Temple and Schur bounds for Mn₄ as a three-armed star

All 4 sites are Mn³⁺ (s = 2). H = Σ J Sᵢ·Sⱼ over 3 bonds (model values, cm⁻¹):
J = 12 on 1–2, 1–4
J = 10 on 1–3
Bound E(S), the lowest energy of total spin S, and find the ground state's spin.

Bounds are rounded outwards (lower ones down, upper ones up), and the squared elements w and the terms of Schur's sum are rounded up. Errors and differences come from the printed numbers.

With S(…) summing spins, H is H₀ = 12 S₁·S(2,3,4) plus V = −2 S₁·S₃. If S(2,4) and S(2,3,4) have spins a and b, H₀ has Kambe's levels ε = −6 b(b+1) + 6 S(S+1) − 36. Also −2 S₁·S₃ ≥ −2×2×2 = −8.

By Weyl, a sector's nth level is at least its nth ε − 8; ρ is this bound for n = 2. Its first Kambe state has ⟨H⟩ = η ≥ E, where each bond of V adds J × projection factors × the dot product of the groups it joins. V's squared elements w to other states follow from 6j symbols, and only nonzero ones are listed. Temple gives E ≥ η − Σw/(ρ − η) if η < ρ. The Schur complement gives E ≥ L if L < ρ and Σ w/(ε − 8 − L) ≤ η − L.

S = 4, 15 multiplets: (a, b) = (4, 6) at ε = −168, (3, 5) at −96, (4, 5) at −96, (2, 4) at −36, …
  η = −168 − 2×(1/3)×(−14) = −476/3, between −158.66667 and −158.66666, and ρ = −104.
  To (4, 5) at −96: w = 2²×208/99 < 8.4041
  Temple: E ≥ −158.66667 − 8.4041/54.66666 ≥ −158.821.
  Schur: L = −158.82 works, as 8.4041/54.82 ≤ 0.15331 ≤ 0.15333.

S = 3, 17 multiplets: (a, b) = (3, 5) at ε = −144, (4, 5) at −144, (2, 4) at −84, (3, 4) at −84, …
  η = −144 − 2×(2/5)×(−12) = −134.4. The lowest ε is degenerate, so Weyl's E ≥ −152 stands.

Diagonalization certifies −158.792380 ≤ E(4) ≤ −158.792379. Errors from that upper end, relative to η − E ≈ −158.66666 + 158.792379 = 0.125719, with Schur and Ritz keeping the lowest Kambe states exactly:
  Weyl: ≥ −176 (13687%)
  Temple: ≥ −158.821 (23%)
  1 state: ≥ −158.82 (22%), ≤ −158.66666 (100%)
  3 states: ≥ −158.792409 (0.024%), ≤ −158.79199 (0.31%)
  6 states: ≥ −158.792380 (<0.01%), ≤ −158.792378 (<0.01%)
Second-order perturbation theory, −158.66666 − 8.4041/72 ≈ −158.7834, is too high by 7.1% of η − E.

For other spins Weyl gives E(2) ≥ −128 from (2, 4), E(5) ≥ −116 from (4, 6), E(1) ≥ −104 from (1, 3), and no less for the rest. So S = 4 is lowest, by between −152 + 158.792379 = 6.792379 and −134.4 + 158.79238 = 24.39238 cm⁻¹.